The Ising ferromagnet in a field on the maple-leaf lattice, from its Lee–Yang zeros

The infinite maple-leaf lattice has sites A to F in each cell (r₁,r₂). The bonds are A–B, A–C, A–D, A–E(0,−1), A–F(0,−1), B–C, B–D(−1,0), B–E(−1,0), B–F(0,−1), C–D, C–E(−1,0), C–F, D–E, D–F, E–F and their translates, where a bare letter means cell 0. Relative to all spins up, each bond of unlike spins has weight u = e^(−2βJ) = 3/4, and each down spin z = e^(−2βh) = 1/3. Bound p = lim (ln Z)/N per site.

Bounds are rounded outwards (lower ones down, upper ones up), and the table's gaps come from the printed numbers.

By Lee and Yang all zeros lie at z = e^(iθ), so p is the mean of g(x) = ½ ln(4/9 + (1/3)x) over x = 2 − 2cos θ in [0, 4], and g's derivatives alternate in sign. The cluster expansion p = Σ bₖzᵏ gives cₖ = ⟨cos kθ⟩ = −k bₖ, and then ⟨x⟩ = 2 − 2c₁, ⟨x²⟩ = 6 − 8c₁ + 2c₂, and so on.

A cell has six sites of coordination 5, 15 bonds, eight triangles and nine four-rings. Expanding the density of down spins on Weitz's tree of self-avoiding walks gives:
b₁ = u⁵, so c₁ = −243/1024
b₂ = (5/2)u⁸ − 3u¹⁰, so c₂ ≈ −0.1627
b₃ = (4/3)u⁹ + 6u¹¹ − 21u¹³ + 14u¹⁵, so c₃ ≈ −0.1251
b₄ = (3/2)u¹⁰ + 6u¹² + 3u¹⁴ − (405/4)u¹⁶ + (339/2)u¹⁸ − 79u²⁰, so c₄ ≈ −0.07304
b₅ = 2u¹¹ + 8u¹³ + 8u¹⁵ − 73u¹⁷ − 320u¹⁹ + 1261u²¹ − 1382u²³ + (2481/5)u²⁵, so c₅ ≈ −0.01659
b₆ = (17/6)u¹² + 12u¹⁴ + 15u¹⁶ − (511/6)u¹⁸ − 458u²⁰ − (307/2)u²² + (13237/2)u²⁴ − (28085/2)u²⁶ + (22861/2)u²⁸ − (20039/6)u³⁰, so c₆ ≈ 0.02824
The next cₖ are about 0.0518, 0.0522, 0.0358.

For k = 0, 1, …, the moments mₖ = ⟨xᵏ⟩ begin 1, 1267/512, 1985235/262144, then about 25.4172, 89.3238, 322.458. The means of (4 − x)xᵏ begin 781/512, 609581/262144, then about 4.87509, 12.3450, 34.8374. These means, and the rules and series below, use the unrounded cₖ.

A Gauss, Radau or Lobatto rule replaces the spectrum by a few weighted nodes with the same moments up to order K, fixing none, one or both ends of x's range as nodes. The others are the roots of a polynomial that is orthogonal under the weight which vanishes at those ends. The rule integrates a Hermite interpolant of g, whose remainder has one sign, so rules with a node at 0 give lower bounds and the others upper bounds.
K = 1: Lobatto gives (781/2048) g(0) + 0.6187 g(4) ≈ −0.155 + 0.178, so p ≥ 0.023.
   Gauss gives g(1267/512), so p ≤ 0.120.
K = 2: Radau gives 0.1914 g(0) + 0.8086 g(3.060) ≈ −0.078 + 0.154, so p ≥ 0.076.
   Radau gives 0.6162 g(1.524) + 0.3838 g(4) ≈ −0.0150 + 0.1104, so p ≤ 0.096.
K = 3: Lobatto gives 0.10405 g(0) + 0.58270 g(2.0965) + 0.31325 g(4) ≈ −0.0422 + 0.0390 + 0.0901, so p ≥ 0.0869.
   Gauss, from the roots of x² − 4.6067x + 3.8266, gives 0.4296 g(1.087) + 0.57042 g(3.5194) ≈ −0.0461 + 0.1372, so p ≤ 0.0911.
K = 4: Radau, from the roots of x² − 5.148602x + 5.485120, gives 0.057868 g(0) + 0.4480091 g(1.505701) + 0.494123 g(3.64290) ≈ −0.023463 − 0.012353 + 0.125028, so p ≥ 0.08921.
   Radau, from the roots of x² − 3.69356x + 2.43465, gives 0.32204 g(0.85888) + 0.44094 g(2.8347) + 0.23702 g(4) ≈ −0.05051 + 0.07250 + 0.06819, so p ≤ 0.09018.

Gaps are relative to the last row's midpoint, p ≈ 0.0899.
K | p ≥ | p ≤ | gap/p
5 | 0.08974 | 0.08998 | 0.27%
6 | 0.089870 | 0.089927 | 0.063%
7 | 0.089901 | 0.089916 | 0.017%
8 | 0.0899097 | 0.0899133 | 0.0040%
9 | 0.08991172 | 0.08991262 | 0.0010%
These rules and 9 exact moments took 1 s. The cluster expansion begins with about 0.07910 + 0.009038 + 0.001545 + 0.0002254 ≈ 0.08991. Over a range of z, K = 8 gives:
z | p ≥ | p ≤
1/10 | 0.024587 | 0.024588
1/4 | 0.065134 | 0.065135
1/3 | 0.089909 | 0.089914
1/2 | 0.145208 | 0.145300
3/4 | 0.2436 | 0.2455
9/10 | 0.3087 | 0.3150

The magnetization is M = ⟨(8/9)/(4/9 + (1/3)x)⟩. That function's derivatives have the opposite signs, so the K = 9 rules swap sides and give 0.794576 ≤ M ≤ 0.794594. Using only |cₖ| ≤ 1 beyond order 9 would leave a gap of 4.9×10⁻⁶ in p, 5.4 times the one in the row K = 9.